Temple and Schur bounds for Mn₅ as a square pyramid

All 5 sites are Mn³⁺ (s = 2). H = Σ J Sᵢ·Sⱼ over 8 bonds (model values, cm⁻¹):
J = 11 on 1–4
J = 10 on 1–2, 1–5, 2–3, 2–5, 3–4, 3–5, 4–5
Bound E(S), the lowest energy of total spin S, and find the ground state's spin.

Bounds are rounded outwards (lower ones down, upper ones up), and the squared elements w and the terms of Schur's sum are rounded up. Errors and differences come from the printed numbers.

With S(…) summing spins, H is H₀ = 10 S(1,3)·S(2,4) + 10 S(1,2,3,4)·S₅ plus V = S₁·S₄. If S(1,3), S(2,4) and S(1,2,3,4) have spins a, b and c, H₀ has Kambe's levels ε = −5 a(a+1) − 5 b(b+1) + 5 S(S+1) − 30. Also S₁·S₄ ≥ −2×(2 + 1) = −6.

By Weyl, a sector's nth level is at least its nth ε − 6; ρ is this bound for n = 2. Its first Kambe state has ⟨H⟩ = η ≥ E, where each bond of V adds J × projection factors × the dot product of the groups it joins. V's squared elements w to other states follow from 6j symbols, and only nonzero ones are listed. Temple gives E ≥ η − Σw/(ρ − η) if η < ρ. The Schur complement gives E ≥ L if L < ρ and Σ w/(ε − 6 − L) ≤ η − L.

S = 0, 16 multiplets: (a, b, c) = (4, 4, 2) at ε = −230, (3, 4, 2) at −190, (4, 3, 2) at −190, (2, 4, 2) at −160, …
  η = −230 + 1×(1/2)×(1/2)×(−17) = −234.25, and ρ = −196.
  To (3, 4, 2) at −190: w < 0.88393
  To (4, 3, 2) at −190: w < 0.88393
  To (3, 3, 2) at −150: w < 1.0523
  Temple: E ≥ −234.25 − 2.82016/38.25 ≥ −234.3238.
  Schur: L = −234.3096 works, as 0.88393/38.3096 + 0.88393/38.3096 + 1.0523/78.3096 ≤ 0.023074 + 0.023074 + 0.013438 = 0.059586 ≤ 0.0596.

S = 1, 45 multiplets: (a, b, c) = (4, 4, 1) at ε = −220, (4, 4, 2) at −220, (4, 4, 3) at −220, (3, 4, 1) at −180, …
  η = −220 + 1×(1/2)×(1/2)×(−19) = −224.75. The lowest ε is degenerate, so Weyl's E ≥ −226 stands.

Diagonalization certifies −234.305138 ≤ E(0) ≤ −234.305137. Errors from that upper end, relative to η − E ≈ −234.25 + 234.305137 = 0.055137, with Schur and Ritz keeping the lowest Kambe states exactly:
  Weyl: ≥ −236 (3074%)
  Temple: ≥ −234.3238 (34%)
  1 state: ≥ −234.3096 (8.1%), ≤ −234.25 (100%)
  3 states: ≥ −234.30569 (1.0%), ≤ −234.2931 (22%)
  5 states: ≥ −234.30569 (1.0%), ≤ −234.2932 (22%)
  10 states: ≥ −234.305138 (<0.01%), ≤ −234.305134 (<0.01%)

For other spins Weyl gives E(2) ≥ −206 from (4, 4, 0), E(3) ≥ −176 from (4, 4, 1), E(4) ≥ −136 from (4, 4, 2), and no less for the rest. So S = 0 is lowest, by between −226 + 234.305137 = 8.305137 and −224.75 + 234.305138 = 9.555138 cm⁻¹.